Three bosons in a quartic double well, in one dimension

Three bosons (ħ = m = 1) move in the continuum on the whole line, in the potential v(x) = 0.02x⁴ − 0.16x². They have the Gaussian repulsion w(r) = 4 exp(−r²). E is the lowest level, and E′ the second level.

Bounds, including those on v, orbital energies and Onsager's cost, are rounded outwards (lower ones down, upper ones up); a tiny safety margin can shift even round values. Gaps come from the printed numbers.

Cutting the line at ±6 with Neumann conditions can only lower E, and v ≥ 20.159 outside. With one, two or three particles out there, their repulsion dropped and the rest bounded as below, the energy is at least 0.129 + 20.159 = 20.288, −0.064 + 2 × 20.159 = 40.254 or 3 × 20.159 = 60.477. So a lower bound for |x| < 6 holds on the whole line, up to 20.288.

Inside the cuts, orbitals 1 to 5 have energies of at least −0.064, 0.129, 0.637, 1.199, 1.856. Dropping w gives E ≥ −3 × 0.064 = −0.192.

Onsager: w is positive definite, so the three particles with countercharges 0.7, 0.7 and 0.7 at −2.25, 0 and 2.25 have energy ≥ 0, self-terms included. In place of their repulsion, v gains 0.7w(|x + 2.25|) + 0.7w(|x|) + 0.7w(|x − 2.25|), at a cost of ½(3 + 0.7² + 0.7² + 0.7²)w(0) + 0.98w(2.25) + 0.49w(4.5) ≤ 8.965. The new levels inside the cuts give E ≥ 3 × 2.052 − 8.965 = −2.809, worse than dropping w.

A preliminary trial state gives E ≤ 1.19. Bazley's inequality w ≥ P[P(w + c)⁻¹P]⁻¹P − c holds for any projection P and shift c > 0. If P keeps the orbital products with energy under the cutoff 1.19 + 3c, all others stay at or above 1.19, and a finite matrix gives the bound. Projected singly, the pairs in the orbitals (1,1,1), even or odd under exchange, would trade means for harmonic means:
pair | number | ⟨w⟩ | 1/⟨1/(w + 0.05)⟩ − 0.05
(1,1) even | 3 | 1.196 | 0.082
First order is about −0.192 + 3 × 1.196 ≈ 3.396. The cutoff 1.34 keeps ten states and gives 0.671. The best trial state's main configurations in the first eight orbitals have these uncertified weights.
orbitals | energy | in that matrix's lowest state | in the best trial state
(1,1,1) | −3 × 0.064 = −0.192 | 0.5249 | 0.3390
(1,2,2) | −0.064 + 2 × 0.129 = 0.194 | 0.2856 | 0.2074
(1,1,3) | −2 × 0.064 + 0.637 = 0.509 | 0.1515 | 0.1313
(2,3,4) | 0.129 + 0.637 + 1.199 = 1.965 | left out | 0.0616
(3,3,3) | 3 × 0.637 = 1.911 | left out | 0.0581
(2,2,3) | 2 × 0.129 + 0.637 = 0.895 | 0.0145 | 0.0408
(2,2,5) | 2 × 0.129 + 1.856 = 2.114 | left out | 0.0403
all others | – | 0.0235 | 0.1215

Rayleigh–Ritz with walls at ±6 gives upper bounds, and gaps are relative to w's effect, 1.38.
c | cutoff | Neumann states | lower | upper | gap | time
0.05 | 1.34 | 10 | 0.67 | 1.87 | 87% | 50 ms
0.5 | 2.69 | 25 | 1.155 | 1.198 | 3.1% | 50 ms
1.5 | 5.69 | 74 | 1.1840 | 1.1897 | 0.41% | 60 ms
3 | 10.19 | 198 | 1.1866 | 1.1887 | 0.15% | 0.097 s
7 | 22.19 | 873 | 1.188009 | 1.188026 | 0.0012% | 0.67 s
At the fixed cutoff 10.19, c = 0.15 gives 1.1794, c = 1.5 gives 1.1854, c = 3 gives 1.1866 and c = 3.3 gives only the omitted states' 10.19 − 3 × 3.3 = 0.29. Altogether 1.188009 ≤ E ≤ 1.188026.

The same method encloses the other states.
state | bound without w (inside the cuts) | main orbitals and weight | lower | upper | minus E
second level | 0.001 | (2,2,2), 38% | 1.823340 | 1.823368 | [0.635314, 0.635359]
third level | 0.194 | (1,2,4), 27% | 2.395337 | 2.395366 | [1.207311, 1.207357]

Other repulsions give:
w | E | E′ − E
0.4 exp(−r²) | [0.10211, 0.10212] | [0.30155, 0.30158]
exp(−r²) | [0.41297, 0.41299] | [0.38203, 0.38207]
2 exp(−r²) | [0.77507, 0.77512] | [0.48577, 0.48586]
6 exp(−r²) | [1.41718, 1.41749] | [0.70918, 0.70987]